Casimir bounds for spins 5/2 on a centred wheel with 9 spokes

All 10 sites have spin s = 5/2. H = Σ J Sᵢ·Sⱼ over 18 bonds:
J = 4 on 1–10, 2–10, 3–10, 4–10, 5–10, 6–10, 7–10, 8–10, 9–10
J = −1 on 1–2, 1–9, 2–3, 3–4, 4–5, 5–6, 6–7, 7–8, 8–9
Bound E₀, the lowest of its 6.0×10⁷ energies, by splitting H into solvable pieces.

Bounds are rounded outwards (lower ones down, upper ones up). Gaps come from the printed bounds.

If H is a sum of pieces, E₀ is at least the sum of their lowest eigenvalues. S(A) sums the spins on the sites A, so S(A)² = Σ s(s+1) + 2Σ Sᵢ·Sⱼ. Two such spins of sizes a and b, coupled to c (written a ⊗ b → c), have S(A)·S(B) = [c(c+1) − a(a+1) − b(b+1)]/2. Images are under the 18 symmetries generated by (2 9)(3 8)(4 7)(5 6) and (1 2 3 4 5 6 7 8 9).

Minimizing each bond, E₀ ≥ −9×(5/2)×(5/2) − 9×4×(5/2)×(5/2 + 1) = −371.25. That would need S₁₀·S(1…9) = −9×8.75 = −78.75, below its minimum −58.75.

A star is a site with some of its neighbours. A linear program shares the couplings among stars:
  4 S₁₀·S(1…9) ≥ −4×(5/2)×(45/2 + 1) = −235
  −S₁·S₂ ≥ −(5/2)×(5/2) = −6.25; likewise S₁·S₉, S₂·S₃, S₃·S₄, S₄·S₅, S₅·S₆, S₆·S₇, S₇·S₈ and S₈·S₉
So E₀ ≥ −235 − 9×6.25 = −291.25.

Any state's mean energy bounds E₀ from above. A collinear state with 10 down satisfies every bond and gives −9×25 − 9×6.25 = −281.25. In a coupled state Sᵢ acts as gᵢS(A) (projection theorem), with g = 1 at first. Joining A to B adds the energy K times the product S(A)·S(B), where K = Σ J gᵢgⱼ over the bonds between them:
  Align S(1…9) to 45/2: g = 1/9, inner bonds −9×1×6.25 = −56.25.
  S(1…9) with S₁₀, 45/2 ⊗ 5/2 → 20: product (420 − 528.75 − 8.75)/2 = −58.75, K = 9×4×(1/9) = 4, energy −235.
So E₀ ≤ −56.25 − 235 = −291.25, with S = 20.

method | certified E₀ | relative gap to −291.25
18 bonds | ≥ −371.25 | 27%
+ 538 stars | ≥ −291.25 | 0
SDP, ⟨O†O⟩ ≥ 0 for O linear in the spins (5 moments, <0.1 s) | ≥ −393.76 | 35%
SDP, O quadratic (80 moments, <0.1 s) | ≥ −291.251 | <0.001%
collinear | ≤ −281.25 | 3.4%
coupled | ≤ −291.25 | 0

The bounds meet: E₀ = −291.25 exactly, and the coupled state minimizes every piece of the last split at once.